9 particles with the Coulomb repulsion 1/r in a periodic 2D cell

9 identical classical particles lie in a periodic cell of area 9, which is a √3 : 2 rectangle. They and their images interact by v(r) = 1/r, in a uniform neutralizing background. Enclose e₀, the least value of the energy per particle e.

Bounds, including those on the frustration, are rounded outwards (lower ones down, upper ones up). Gaps come from the printed bounds.

The edges are 2.792, 3.224, and the wave exp(2πik·x) with indices (n₁ n₂) has k² = q/31.177, where q = 4n₁² + 3n₂². Take Ewald's split v = s + w with s = erfc(√π r)/r, and let a hat denote the Fourier transform. Then e = b + ½ Σ s(r) + ½ Σ m ŵ(k). The first sum is over a particle's partners and images, averaged over particles, and the second over k ≠ 0, with m = |Σ exp(2πik·x)|²/81. The constant is b = [−ŝ(0) − w(0)]/2 = −2. Both sums are nonnegative, and a particle's own images give 9.30×10⁻¹³, so e₀ ≥ −2.0000.

A Bravais lattice fits if its reciprocal basis has integer indices with determinant ±9. The best found are:
basis | q | first three r (partners) | ½ Σ s | ½ Σ m ŵ | e, at most
(1 3) (3 0) | 31, 36 | 0.997 (2), 1.075 (2), 1.174 (2) | 0.021824 | 0.021824 | −1.95635
(0 3) (3 1) | 27, 39 | 0.931 (2), 1.118 (2), 1.241 (2) | 0.0272 | 0.0272 | −1.9456
(0 3) (3 0) | 27, 36 | 0.931 (2), 1.075 (2), 1.422 (4) | 0.02823 | 0.02823 | −1.9435
(2 −1) (1 4) | 19, 52 | 0.781 (2), 1.291 (2), 1.422 (2) | 0.06581 | 0.06581 | −1.8683
None of 304 numerical descents beats the first.

Following Delsarte and Yudin, move a function g(x) = Σ g_k cos(2πk·x)/9 from the first sum to the second. Both stay nonnegative if g lies below s summed over images and g_k ≥ −ŵ(k), and the bound rises by [g₀ − g(0)]/2. Linear programs find g, and Taylor bounds on boxes prove the inequality. Gaps are relative to the 0.0437 between b and the upper bound. Unused waves have g_k = 0, so their ½ Σ m ŵ is dropped, which is listed for the best trial on the same scale. The relaxed (dual) optimum can give an unused wave an impossible m ≤ −0.002, and the first with k² < 5.5 is named.
q up to | waves | lower bound | gap | dropped | violated | seconds
7 | 8 | −1.9908 | 79% | 50% | m(0 2) = −0.42 | 0.1
19 | 20 | −1.9803 | 55% | 50% | m(0 3) = −0.33 | 0.3
31 | 30 | −1.9687 | 28% | 21% | m(3 2) = −0.031 | 0.2
67 | 64 | −1.95772 | 3.1% | under 0.1% | m(4 2) = −0.084 | 0.3
103 | 92 | −1.95730 | 2.2% | under 0.1% | m(0 7) = −0.015 | 0.7
156 | 146 | −1.95729 | 2.2% | under 0.1% | m(6 3) = −0.043 | 0.6
So −1.95729 ≤ e₀ ≤ −1.95635.

Some waves of the best certificate, with m averaged over those related by symmetry (uncertified; 0 means zero within the solvers' tolerance):
indices | number | q | k | ŵ | ŵ + g_k | m, relaxed | m, trial
(0 1) | 2 | 3 | 0.310 | 1.41 | 1.41 | 0 | 0
(1 0) | 2 | 4 | 0.358 | 1.03 | 1.03 | 0 | 0
(1 1) | 4 | 7 | 0.474 | 0.496 | 0.480 | 0 | 0
(0 2) | 2 | 12 | 0.620 | 0.193 | 0.163 | 0 | 0
(1 2) | 4 | 16 | 0.716 | 0.101 | 0.0744 | 0 | 0
(2 0) | 2 | 16 | 0.716 | 0.101 | 0.0661 | 0 | 0
(2 1) | 4 | 19 | 0.781 | 0.0645 | 0.0328 | 0 | 0
(0 3) | 2 | 27 | 0.931 | 0.0211 | 0.00063 | 0 | 0
(2 2) | 4 | 28 | 0.948 | 0.0185 | 0 | 0.029 | 0
(1 3) | 4 | 31 | 0.997 | 0.0125 | 0 | 0.44 | 0.50
(3 0) | 2 | 36 | 1.075 | 0.00658 | 0 | 0.91 | 1
(3 1) | 4 | 39 | 1.118 | 0.00452 | 0 | 0.029 | 0
(2 3) | 4 | 43 | 1.174 | 0.00276 | 0 | 0.56 | 0.50
(0 4) | 2 | 48 | 1.241 | 0.00151 | 0 | 0.032 | 0
(3 2) | 4 | 48 | 1.241 | 0.00151 | 0.0029 | 0 | 0
(1 4) | 4 | 52 | 1.291 | 0.000935 | 0.0011 | 0 | 0
Over all waves, and from unrounded values, the trial's ½ Σ (ŵ + g_k) m is under 1% of the gap, and its pairs' s − g is the rest.

The infinite triangular crystal has e = −1.96052. This cell provably frustrates it, by between 0.0032 and 0.0042 per particle.